Borromean windows of AABB and its parts, in two-Yukawa wells

Particles move in the three-dimensional continuum at zero total momentum, with H = Σkᵢpᵢ² + gΣxᵢⱼ v(rᵢⱼ), p = −i∇ and v(r) = exp(−2r)/r − exp(−r)/r. Here k = ħ²/2m is 1 for A and 1 for B, and x is 0 for AA, 1 for AB and 0 for BB. Like particles are bosons. For AAB, ABB and AABB, numbered as written, bound the critical g above which H has negative spectrum. Which can be bound while none of their parts is?

Bounds are rounded outwards (lower ones down, upper ones up), which can only narrow a proved window. The table's ratios come from the printed bounds, and are also rounded outwards.

Counting nodes at zero energy shows that p² + gv first binds at g₀ ∈ [2.9232, 2.9233]. So a pair binds at g₀(kᵢ + kⱼ)/x, which is in [5.846, 5.847] for AB.
If the kinetic energy T is at least Σaᵢⱼpᵢⱼ², with each pᵢⱼ conjugate to rᵢⱼ, then H ≥ 0 for g ≤ g₀ min(a/x). The naive shares (kᵢ + kⱼ)/(number of bodies − 1) drop each pair's overall motion, and Hall and Post's (kᵢ + kⱼ)(mᵢ + mⱼ)/Σm do not. Better still, take a simplex with squared edges Dᵢⱼ, put (Dⱼₗ − Dᵢₗ)/2Dᵢⱼ of each spectator's pₗ into pᵢⱼ, match T whenever pᵢ = −pⱼ and the rest vanish, and tune D until a is nearly proportional to x. Shares and their equations are exact rationals, used unrounded, and decimals of a/x are rounded down. In the other direction, a trial state has negative energy above g = ⟨T⟩/⟨−Σxv⟩.

AAB. For AB, the naive a/x = 1 gives 2.923, and Hall and Post's 4/3 gives 3.897. Edges D₁₂ = 38 and D₁₃ = 26 give p₁₂ = (p₁ − p₂)/2 and p₁₃ = (p₁ − p₃)/2 − (3/13)p₂. Matching needs
a₁₂ + (361/338) a₁₃ = 2
(1/4) a₁₂ + (725/676) a₁₃ = 2
so T = (4/363) p₁₂² + (676/363) (p₁₃² + p₂₃²). Now a/x ≥ 1.862, and nothing binds up to 5.442. A Gaussian with ⟨r²⟩ ≈ (12.1, 8.26) has ⟨T⟩ ≤ 1.018 and ⟨Σxv⟩ ≤ −0.1223, so its energy is negative from g = 8.324.

ABB. For AB, the naive a/x = 1 gives 2.923, and Hall and Post's 4/3 gives 3.897. Edges D₁₂ = 26 and D₂₃ = 38 give p₁₂ = (p₁ − p₂)/2 + (3/13)p₃ and p₂₃ = (p₂ − p₃)/2. Matching needs
(725/676) a₁₂ + (1/4) a₂₃ = 2
(361/338) a₁₂ + a₂₃ = 2
so T = (676/363) (p₁₂² + p₁₃²) + (4/363) p₂₃². Now a/x ≥ 1.862, and nothing binds up to 5.442. A Gaussian with ⟨r²⟩ ≈ (8.26, 12.1) has ⟨T⟩ ≤ 1.018 and ⟨Σxv⟩ ≤ −0.1223, so its energy is negative from g = 8.324.

AABB. For AB, the naive a/x = 2/3 gives 1.948, and Hall and Post's 1 gives 2.923. Edges D₁₂ = 41, D₁₃ = 35 and D₃₄ = 41 give p₁₂ = (p₁ − p₂)/2, p₁₃ = (p₁ − p₃)/2 − (3/35)p₂ + (3/35)p₄ and p₃₄ = (p₃ − p₄)/2. Matching needs
a₁₂ + (1681/1225) a₁₃ = 2
(1/4) a₁₂ + (3363/2450) a₁₃ + (1/4) a₃₄ = 2
(1681/1225) a₁₃ + a₃₄ = 2
so T = (1/841) p₁₂² + (1225/841) (p₁₃² + p₁₄² + p₂₃² + p₂₄²) + (1/841) p₃₄². Now a/x ≥ 1.456, and nothing binds up to 4.256. A Gaussian with ⟨r²⟩ ≈ (9.67, 8.26, 9.67) has ⟨T⟩ ≤ 1.589 and ⟨Σxv⟩ ≤ −0.2447, so its energy is negative from g = 6.494.

Sums of correlated Gaussians (their number and time in brackets) give upper bounds. The last column is the critical g relative to the g at which one of the cluster's pairs first binds, so it is at most 1.
cluster | critical g ≥ | ≤, small basis | ≤, large basis | ratio
AAB | 5.442 | 5.889 (8, 0.1 s) | 5.808 (32, 1.1 s) | [0.930, 0.994]
ABB | 5.442 | 5.872 (8, 0.1 s) | 5.810 (32, 1.1 s) | [0.930, 0.994]
AABB | 4.256 | 5.181 (10, 0.4 s) | 5.158 (48, 11 s) | [0.727, 0.883]
AAB is bound with no bound part for 5.808 < g ≤ 5.846. ABB is bound with no bound part for 5.810 < g ≤ 5.846. AABB is bound with no bound part for 5.158 < g ≤ 5.442.